From DQ towards DQG, one inequality at a time: HPCHCHPH, (6e, 6o)

The model geometry is planar C2h, with these bond lengths in Å: C1–P1, C2–P2 1.70; C1–C2 1.43; P1–H1, P2–H4 1.43; C1–H2, C2–H3 1.09. Angles: P1–C1–C2 122°, H2–C1–C2 117°, H1–P1–C1 97°. Dihedrals: P1–C1–C2–P2 180°, H1–P1–C1–C2 180°. H is the Coulomb Hamiltonian of 6 electrons in the 6 natural orbitals of a ¹Ag CASSCF/cc-pVDZ solution, with 20 inner orbitals (9 ag, 1 bg, 1 au, 9 bu) kept full. This finite model is defined by its integrals in double precision, and its lower bounds say nothing about the continuum.

Orbitals (C2h labels; main atomic weights):
1 (ag): σ(C1–C2); C 2p 76%, C 2s 21%
2 (au): π(C–P, C–C); C 2p 71%, P 3p 28%
3 (bg): π(C–P); P 3p 75%, C 2p 24%
4 (au): π*(C–P); P 3p 72%, C 2p 28%
5 (bg): π*(C–P, C–C); C 2p 76%, P 3p 24%
6 (bu): σ*(C1–C2); C 2p 59%, C 2s 38%

The determinant Φ with occupations |222000⟩ lies at −759.4737 hartree. E is H's lowest singlet eigenvalue, in millihartree (mEh) from there, and −E will be called the correlation energy. Starting from the DQ lower bound, how much does each short violated inequality of type G buy?

Energy bounds are rounded outwards (lower ones down, upper ones up). The gaps and percentages that follow come from the printed numbers.

⟨H⟩ is linear in the one- and two-electron density matrices (the moments), so its minimum under conditions that every state obeys is a lower bound, here certified in interval arithmetic. The minimizing moments are called the optimum. With annihilators a, occupations n = a†a and their total N, ⟨B†B⟩ ≥ 0 for any linear combination B of monomials aa (D), a†a† (Q) or a†a (G). The moments are spin-invariant, and obey the sum rules ⟨X(N − 6)⟩ = ⟨XS_z⟩ = 0 for X = 1 or a†a.

Full CI (52 ¹Ag functions) gives a state Ψ with the leading weights |222000⟩ 0.851, |220200⟩ 0.079, |211110⟩ 0.041, |202020⟩ 0.0090, |112011⟩ 0.0052, |022002⟩ 0.0045 and occupations 1.982, 1.922, 1.789, 0.215, 0.074, 0.017. Ψ proves E ≤ −81.06 and is numerically exact, so a lower bound's gap to that is its own slack. DQ gives E ≥ −296.4, a gap of 266% of the correlation energy, and DQG gives E ≥ −89.19 (10%, in 0.1 s). Each step below finds a few monomials that expose a violation in the last optimum, imposes the condition on all their combinations (a small block of its matrix), and minimizes again. Progress is given as a share of the way from DQ to DQG. Moments are uncertified, and those of the DQ optimum include the occupations 1.711, 1.464, 1.093, 0.943, 0.500, 0.289.

Step 1. The optimum violates G on orbitals 1 [σ(C1–C2)], 2 [π(C–P, C–C)], 3 [π(C–P)] and 6 [σ*(C1–C2)]. Take B₁ = a†₃↑a₂↑, B₂ = a†₁↑a₆↑ and B₃ = a†₂↓a₃↓.
rounded mean of | Ψ | DQ
B₁†B₁ = n₂↑(1−n₃↑) = n₂↑ − n₂↑n₃↑ | 0.101 | 0.292
B₂†B₂ = (1−n₁↑)n₆↑ = n₆↑ − n₁↑n₆↑ | 0.008 | 0.144
B₃†B₃ = (1−n₂↓)n₃↓ = n₃↓ − n₂↓n₃↓ | 0.034 | 0.107
B₁†B₂ = a†₂↑a₃↑a†₁↑a₆↑ = −a†₁↑a†₂↑a₆↑a₃↑ | 0.001 | 0.179
B₁†B₃ = a†₂↑a₃↑a†₂↓a₃↓ = a†₂↑a†₂↓a₃↓a₃↑ | 0.021 | −0.241
B₂†B₃ = a†₆↑a₁↑a†₂↓a₃↓ = −a†₂↓a†₆↑a₃↓a₁↑ | −0.001 | 0.156
For B = B₁ − B₂ + B₃, the last column gives ⟨B†B⟩ = 0.292 + 0.144 + 0.107 − 2×0.179 − 2×0.241 − 2×0.156 = −0.609, against 0.185 in Ψ. Then E ≥ −291.3, up by 5.1, and 2.5% of the way.

Step 2. The optimum violates G on orbitals 2 [π(C–P, C–C)], 3 [π(C–P)], 4 [π*(C–P)] and 5 [π*(C–P, C–C)]. Take B₁ = a†₂↑a₃↓ and B₂ = a†₄↑a₅↓.
rounded mean of | Ψ | after step 1
B₁†B₁ = (1−n₂↑)n₃↓ = n₃↓ − n₂↑n₃↓ | 0.018 | 0.143
B₂†B₂ = (1−n₄↑)n₅↓ = n₅↓ − n₄↑n₅↓ | 0.016 | 0.127
B₁†B₂ = a†₃↓a₂↑a†₄↑a₅↓ = a†₃↓a†₄↑a₅↓a₂↑ | 0.005 | −0.261
In the last column the cross term's size exceeds the Cauchy–Schwarz limit √(0.143×0.127) = 0.135. For B = B₁ + B₂, ⟨B†B⟩ = 0.143 + 0.127 − 2×0.261 = −0.252, against 0.044 in Ψ. Then E ≥ −288.2, up by 3.1, and 4.0% of the way.

Step 3. The optimum violates G on orbitals 3 [π(C–P)] and 6 [σ*(C1–C2)]. For B = a†₃↑a₆↓, B†B = (1−n₃↑)n₆↓ = n₆↓ − n₃↑n₆↓ has the mean 0.001 in Ψ, but −0.078 in that optimum. Then E ≥ −284.8, up by 3.4, and 5.6% of the way.

Step 4. The optimum violates G on orbitals 1 [σ(C1–C2)], 2 [π(C–P, C–C)], 3 [π(C–P)], 4 [π*(C–P)], 5 [π*(C–P, C–C)] and 6 [σ*(C1–C2)]. Take B₁ = a†₃↓a₂↓, B₂ = a†₄↓a₅↓ and B₃ = a†₁↑a₆↑.
rounded mean of | Ψ | after step 3
B₁†B₁ = n₂↓(1−n₃↓) = n₂↓ − n₂↓n₃↓ | 0.101 | 0.354
B₂†B₂ = (1−n₄↓)n₅↓ = n₅↓ − n₄↓n₅↓ | 0.032 | 0.151
B₃†B₃ = (1−n₁↑)n₆↑ = n₆↑ − n₁↑n₆↑ | 0.008 | 0.131
B₁†B₂ = a†₂↓a₃↓a†₄↓a₅↓ = a†₂↓a†₄↓a₅↓a₃↓ | 0.026 | 0.208
B₁†B₃ = a†₂↓a₃↓a†₁↑a₆↑ = −a†₁↑a†₂↓a₆↑a₃↓ | 0.001 | 0.201
B₂†B₃ = a†₅↓a₄↓a†₁↑a₆↑ = −a†₁↑a†₅↓a₆↑a₄↓ | 0.001 | −0.105
For B = B₁ − B₂ − B₃, the last column gives ⟨B†B⟩ = 0.354 + 0.151 + 0.131 − 2×0.208 − 2×0.201 − 2×0.105 = −0.392, against 0.089 in Ψ. Then E ≥ −264.0, up by 20.8, and 16% of the way.

Step 5. The optimum violates G on orbitals 1 [σ(C1–C2)] and 4 [π*(C–P)]. For B = a†₁↑a₄↓, B†B = (1−n₁↑)n₄↓ = n₄↓ − n₁↑n₄↓ has the mean 0.001 in Ψ, but −0.090 in that optimum. Then E ≥ −261.6, up by 2.4, and 17% of the way.

Step 6. The optimum violates G on orbitals 1 [σ(C1–C2)], 3 [π(C–P)], 4 [π*(C–P)] and 6 [σ*(C1–C2)]. Take B₁ = a†₆↑a₄↓ and B₂ = a†₁↑a₃↓.
rounded mean of | Ψ | after step 5
B₁†B₁ = n₄↓(1−n₆↑) = n₄↓ − n₄↓n₆↑ | 0.106 | 0.353
B₂†B₂ = (1−n₁↑)n₃↓ = n₃↓ − n₁↑n₃↓ | 0.008 | −0.009
B₁†B₂ = a†₄↓a₆↑a†₁↑a₃↓ = a†₁↑a†₄↓a₆↑a₃↓ | 0.003 | −0.167
The last column's −0.009 for B₂ is already impossible, and the cross term makes it worse. For B = B₁ + 2B₂, ⟨B†B⟩ = 0.353 − 4×0.009 − 4×0.167 = −0.351, against 0.150 in Ψ. Then E ≥ −259.6, up by 2.0, and 18% of the way.

Step 7. The optimum violates G on orbitals 1 [σ(C1–C2)], 2 [π(C–P, C–C)], 3 [π(C–P)], 4 [π*(C–P)], 5 [π*(C–P, C–C)] and 6 [σ*(C1–C2)]. Take B₁ = a†₅↓a₄↓, B₂ = a†₁↑a₆↑ and B₃ = a†₂↑a₃↑.
rounded mean of | Ψ | after step 6
B₁†B₁ = n₄↓(1−n₅↓) = n₄↓ − n₄↓n₅↓ | 0.102 | 0.327
B₂†B₂ = (1−n₁↑)n₆↑ = n₆↑ − n₁↑n₆↑ | 0.008 | 0.110
B₃†B₃ = (1−n₂↑)n₃↑ = n₃↑ − n₂↑n₃↑ | 0.034 | 0.099
B₁†B₂ = a†₄↓a₅↓a†₁↑a₆↑ = −a†₁↑a†₄↓a₆↑a₅↓ | −0.003 | −0.190
B₁†B₃ = a†₄↓a₅↓a†₂↑a₃↑ = a†₂↑a†₄↓a₅↓a₃↑ | 0.044 | 0.094
B₂†B₃ = a†₆↑a₁↑a†₂↑a₃↑ = −a†₂↑a†₆↑a₃↑a₁↑ | −0.001 | 0.102
For B = B₁ + B₂ − B₃, the last column gives ⟨B†B⟩ = 0.327 + 0.110 + 0.099 − 2×0.190 − 2×0.094 − 2×0.102 = −0.236, against 0.052 in Ψ. Then E ≥ −252.8, up by 6.8, and 21% of the way.

Step 8. The optimum violates G on orbitals 1 [σ(C1–C2)], 2 [π(C–P, C–C)] and 4 [π*(C–P)]. Take B₁ = a†₁↑a₂↓ and B₂ = a†₁↑a₄↓.
rounded mean of | Ψ | after step 7
B₁†B₁ = (1−n₁↑)n₂↓ = n₂↓ − n₁↑n₂↓ | 0.006 | 0.029
B₂†B₂ = (1−n₁↑)n₄↓ = n₄↓ − n₁↑n₄↓ | 0.001 | 0.000
B₁†B₂ = (1 − n₁↑)a†₂↓a₄↓ | 0.000 | −0.050
In the last column B₂ has a mean square of about zero, which by Cauchy–Schwarz leaves no room for such a cross term. For B = B₁ + B₂, ⟨B†B⟩ = 0.029 + 0.000 − 2×0.050 = −0.071, against 0.007 in Ψ. Then E ≥ −251.3, up by 1.5, and 22% of the way.

Step 9. The optimum violates G on orbitals 1 [σ(C1–C2)], 2 [π(C–P, C–C)], 3 [π(C–P)], 4 [π*(C–P)] and 6 [σ*(C1–C2)]. Take B₁ = a†₃↑a₁↓, B₂ = a†₂↑a₆↓ and B₃ = a†₄↑a₆↓.
rounded mean of | Ψ | after step 8
B₁†B₁ = n₁↓(1−n₃↑) = n₁↓ − n₁↓n₃↑ | 0.104 | 0.283
B₂†B₂ = (1−n₂↑)n₆↓ = n₆↓ − n₂↑n₆↓ | 0.002 | 0.076
B₃†B₃ = (1−n₄↑)n₆↓ = n₆↓ − n₄↑n₆↓ | 0.008 | 0.033
B₁†B₂ = a†₁↓a₃↑a†₂↑a₆↓ = a†₁↓a†₂↑a₆↓a₃↑ | −0.001 | −0.105
B₁†B₃ = a†₁↓a₃↑a†₄↑a₆↓ = a†₁↓a†₄↑a₆↓a₃↑ | 0.003 | −0.079
B₂†B₃ = −n₆↓a†₄↑a₂↑ | 0.000 | −0.060
For B = B₁ + 2B₂ + 2B₃, the last column gives ⟨B†B⟩ = 0.283 + 4×0.076 + 4×0.033 − 4×0.105 − 4×0.079 − 8×0.060 = −0.497, against 0.152 in Ψ. Then E ≥ −249.6, up by 1.7, and 23% of the way.

Step 10. The optimum violates G on orbitals 2 [π(C–P, C–C)], 3 [π(C–P)], 4 [π*(C–P)] and 5 [π*(C–P, C–C)]. Take B₁ = a†₄↓a₅↓, B₂ = a†₂↑a₅↑ and B₃ = a†₂↑a₃↑.
rounded mean of | Ψ | after step 9
B₁†B₁ = (1−n₄↓)n₅↓ = n₅↓ − n₄↓n₅↓ | 0.032 | 0.135
B₂†B₂ = (1−n₂↑)n₅↑ = n₅↑ − n₂↑n₅↑ | 0.021 | 0.131
B₃†B₃ = (1−n₂↑)n₃↑ = n₃↑ − n₂↑n₃↑ | 0.034 | 0.128
B₁†B₂ = a†₅↓a₄↓a†₂↑a₅↑ = −a†₂↑a†₅↓a₅↑a₄↓ | 0.000 | 0.091
B₁†B₃ = a†₅↓a₄↓a†₂↑a₃↑ = a†₂↑a†₅↓a₄↓a₃↑ | 0.007 | 0.154
B₂†B₃ = (1 − n₂↑)a†₅↑a₃↑ | 0.000 | −0.067
For B = B₁ − B₂ − B₃, the last column gives ⟨B†B⟩ = 0.135 + 0.131 + 0.128 − 2×0.091 − 2×0.154 − 2×0.067 = −0.230, against 0.073 in Ψ. Then E ≥ −247.8, up by 1.8, and 23% of the way.

Some later steps, taken in the same way:
step | type | the block's lowest eigenvalue | E ≥ | of the way | gap over −E
15 | G | −0.045 | −235.2 | 30% | 190%
20 | G | −0.020 | −232.1 | 31% | 186%
30 | G | −0.0061 | −227.5 | 33% | 181%
39 | G | −0.000031 | −227.1 | 33% | 180%

At step 10, withdrawing the block of step 1, 2, 3, 4, 5, 6, 7, 8, 9 or 10 would cost 10.4, under 0.1, under 0.1, 15.9, under 0.1, under 0.1, 6.8, 0.9, 1.9 or 1.8 mEh. After step 39 the search finds nothing more to add. After step 39, the whole matrix still has an eigenvalue of −0.73 in G.